Necessary and sufficient conditions for the well e^(−r)/(1 + r) to bind in two dimensions

In the continuum in two dimensions, H = −∇² − g v(r) (ħ = 1, mass ½), with v(r) = e^(−r)/(1 + r). For angular momenta m = 1, 2, 3, 4, 6, 7 and 15, bound the coupling at which the first bound state appears.

Bounds and their coefficients are rounded outwards (lower bounds down, sufficient couplings up). The table of lower bounds and the errors come from the printed numbers.

With t = ln r and λ = m, a sector binds exactly when some w(t), which stands for the radial function, has ∫(w′² + λ²w²) dt < g∫q w² dt, where q = r²v. Hölder's inequality and the sharp Sobolev inequality on the line then require g^p I(p) ≥ C(2λ)^(2p−1), with I(p) = ∫q^p dt and C = p^p Γ(p)²/((p − 1)^(p−1) Γ(2p)) (Glaser–Martin–Grosse–Thirring). p = 1 is Bargmann's condition.

I(1) = ∫ r e^(−r)/(1 + r) dr ≈ 0.403653, so g ≥ 4.9547λ
I(5/4) = ∫ r^(3/2) e^(−5r/4)/(1 + r)^(5/4) dr ≈ 0.240422, so g ≥ 8.0646λ^(6/5)
I(3/2) = ∫ r²e^(−3r/2)/(1 + r)^(3/2) dr ≈ 0.1464506, so g ≥ 9.1915λ^(4/3)
I(2) = ∫ r³e^(−2r)/(1 + r)² dr ≈ 0.0566431, so g ≥ 9.7034λ^(3/2)
I(3) = ∫ r⁵e^(−3r)/(1 + r)³ dr ≈ 0.00927040, so g ≥ 9.1920λ^(5/3)
I(4) = ∫ r⁷e^(−4r)/(1 + r)⁴ dr ≈ 0.001613165, so g ≥ 8.5618λ^(7/4)
I(6) = ∫ r¹¹e^(−6r)/(1 + r)⁶ dr ≈ 0.0000533045, so g ≥ 7.6908λ^(11/6)
p → ∞ is Hardy's bound. q peaks at r ≈ 1.41, where dq/dr = −r(r² − 2)e^(−r)/(1 + r)² vanishes, and q ≤ 0.20141 gives g ≥ 4.9649λ².

The resulting lower bounds on g are:
m | p = 1 | 5/4 | 3/2 | 2 | 3 | 4 | 6 | ∞
1 | 4.95 | 8.06 | 9.19 | 9.703 | 9.19 | 8.56 | 7.69 | 4.96
2 | 9.90 | 18.5 | 23.1 | 27.4 | 29.182 | 28.79 | 27.4 | 19.8
3 | 14.8 | 30.1 | 39.7 | 50.4 | 57.3 | 58.550 | 57.6 | 44.6
4 | 19.8 | 42.5 | 58.3 | 77.6 | 92.6 | 96.8 | 97.66 | 79.4
6 | 29.7 | 69.2 | 100 | 142 | 182 | 196.9 | 205.39 | 178
7 | 34.6 | 83.3 | 123 | 179 | 235 | 257 | 272.4 | 243
15 | 74.3 | 207 | 340 | 563 | 838 | 978 | 1101 | 1117

Any trial w gives a sufficient coupling, the left side's integral over the right's. Calogero's has a kink at r = R, and the Sobolev optimizers are smooth.
m = 1: min(r/R, R/r) with R = 1.3 gives 2/0.15775, or 12.68. sech(ln(r/1.3)) gives (8/3)/0.273350, or 9.756.
m = 2: min(r/R, R/r)² with R = 1.4 gives 4/0.092430, or 43.3. sech²(ln(r/1.3)) gives (32/5)/0.218626, or 29.274.
m = 3: min(r/R, R/r)³ with R = 1.4 gives 6/0.064380, or 93.2. sech³(ln(r/1.3)) gives (384/35)/0.186908, or 58.700.
m = 4: min(r/R, R/r)⁴ with R = 1.4 gives 8/0.049133, or 162.9. sech⁵(4 ln(r/1.3)/5) gives (4096/231)/0.180513, or 98.23.
m = 6: min(r/R, R/r)⁶ with R = 1.4 gives 12/0.033192, or 362. sech⁵(6 ln(r/1.4)/5) gives (2048/77)/0.128472, or 207.03.
m = 7: min(r/R, R/r)⁷ with R = 1.4 gives 14/0.028533, or 491. sech⁸(7 ln(r/1.4)/8) gives (458752/12155)/0.1369594, or 275.57.
m = 15: min(r/R, R/r)¹⁵ with R = 1.3 gives 30/0.013328, or 2251. sech⁸(15 ln(r/1.4)/8) gives (196608/2431)/0.0673244, or 1202.

A validated node count gives the true thresholds, and relative errors are measured from the middle of its interval. The table has them for the better upper bound and for the best finite p above. Its last columns share out the latter's loss, unless that is negligible, between the two inequalities, in the true state (uncertified).
m | between | upper bound's error | p | its error | Hölder's share | Sobolev's
1 | 9.7420 and 9.7421 | 0.14% | 2 | 0.40% | 82% | 18%
2 | 29.2511 and 29.2512 | 0.078% | 3 | 0.24% | 76% | 24%
3 | 58.6397 and 58.6398 | 0.10% | 4 | 0.15% | 72% | 28%
4 | 97.939 and 97.940 | 0.30% | 6 | 0.29% | 57% | 43%
6 | 206.305 and 206.306 | 0.35% | 6 | 0.44% | 55% | 45%
7 | 275.378 and 275.379 | 0.070% | 6 | 1.1% | 53% | 47%
15 | 1185.4 and 1185.5 | 1.4% | 6 | 7.1% | 52% | 48%